Certified correlations of the spin-½ Heisenberg dimerized J₁–J₂ chain

Each cell n ∈ ℤ has spins aₙ and bₙ of length ½ (ħ = 1), and

H = Σₙ [aₙ·bₙ + 0.75 bₙ·aₙ₊₁ + 2 (aₙ·aₙ₊₁ + bₙ·bₙ₊₁)].

Bound the mean of O = bₙ·aₙ₊₃, averaged over n, in every ground state, and then other correlations.

Bounds, including those on probabilities, are rounded outwards (lower ones down, upper ones up). Widths and probabilities come from the printed bounds.

The spectrum of O runs from −0.75 to 0.25. A matrix-product state of bond dimension χ = 48 has energy at most U = −1.8186 per cell. A ground state of H is a trial state for H + tΣₙO, so if that operator's energy is at least L(t), then t⟨O⟩ ≥ L(t) − U.

For t = 2, that operator is the sum of the translates of

K = 0.5 a₂·b₂ + 0.5 a₃·b₃ + 0.25 b₁·a₂ + 0.25 b₂·a₃ + 0.25 b₃·a₄ + 0.25 a₁·a₂ + 0.5 a₂·a₃ + 1.25 a₃·a₄ + 1.5 b₁·b₂ + 0.5 b₂·b₃ + 2 b₁·a₄.

The sectors of K begin at −2.7661 for total spin ½, −2.494 for 3/2, −1.175 for 5/2 and 1.9375 for 7/2. So ⟨O⟩ ≥ (−2.767 + 1.8186)/2 ≥ −0.475.

Averaged over translations, any state's density matrix on the consecutive sites b₁, a₂, b₂, a₃, b₃, a₄, b₄, a₅, b₅, a₆ (written b₁…a₆) has equal marginals on its first and last eight spins. Minimizing the energy over all such matrices, at round values of t picked with hindsight from the optimization below, gives:

t | L(t) | ⟨O⟩
−5 | −2.875 | ≤ 0.212
−2 | −2.208 | ≤ 0.195
−1 | −2.019 | ≤ 0.201
0.2 | −1.8854 | ≥ −0.334
0.5 | −1.896 | ≥ −0.155
1 | −1.989 | ≥ −0.171

With t optimized for each side, and shown rounded, the interval closes as follows. Each row rests on separate certificates, which are not printed. Widths are fractions of the operator's spectral range.

best cluster tried of each length, by L(0) | L(0) | best t (lower, upper) | ⟨O⟩ | width | time
a₁…a₄ | −2.018 | 1.68, −8.1 | −0.459 to 0.244 | 70% | 0.1 s
a₁…b₄ | −2.018 | 2.62, −6.0 | −0.457 to 0.241 | 70% | 0.2 s
a₁…a₅ | −1.943 | 0.95, −4.0 | −0.186 to 0.231 | 42% | 0.3 s
b₁…a₆ | −1.893 | 0.65, −1.62 | −0.146 to 0.194 | 34% | 1 s

Without any U, b₁…a₆ allows −0.75 to 0.25; with U = −1.062 (χ = 1), −0.617 to 0.25; with U = −1.434 (χ = 2), −0.485 to 0.25; with U = −1.763 (χ = 4), −0.221 to 0.219; with U = −1.798 (χ = 8), −0.176 to 0.205.

The same method bounds other means. The last two columns, from the density matrix that gives L(0) and from the trial state, are uncertified.

operator | spectral range | proved on b₁…a₆ | width | at L(0) | trial state
aₙ·bₙ | 1 | −0.346 to 0.121 | 47% | −0.108 | −0.193
bₙ·aₙ₊₁ | 1 | −0.172 to 0.213 | 39% | 0.068 | 0.116
aₙ·aₙ₊₁ | 1 | −0.468 to −0.402 | 6.6% | −0.459 | −0.428
aₙ·bₙ₊₁ | 1 | −0.129 to 0.220 | 35% | 0.086 | 0.147
bₙ·aₙ₊₂ | 1 | −0.233 to 0.136 | 37% | −0.051 | −0.078
aₙ·aₙ₊₂ | 1 | 0.101 to 0.249 | 15% | 0.203 | 0.174
aₙ·bₙ₊₂ | 1 | −0.256 to 0.141 | 40% | −0.070 | −0.133
bₙ·aₙ₊₃ | 1 | −0.146 to 0.194 | 34% | 0.059 | 0.064
aₙ·aₙ₊₃ | 1 | −0.383 to −0.051 | 33% | −0.224 | −0.136

These averages over n have consequences. The spins aₙ and aₙ₊₁ are entangled for at least some n, as −0.402 < −0.25, the limit for separable states, and form a singlet with mean probability 65.2 to 71.8%. The signs of ⟨aₙ·bₙ⟩, ⟨bₙ·aₙ₊₁⟩, ⟨aₙ·bₙ₊₁⟩, ⟨bₙ·aₙ₊₂⟩, ⟨aₙ·bₙ₊₂⟩ and ⟨bₙ·aₙ₊₃⟩ stay open.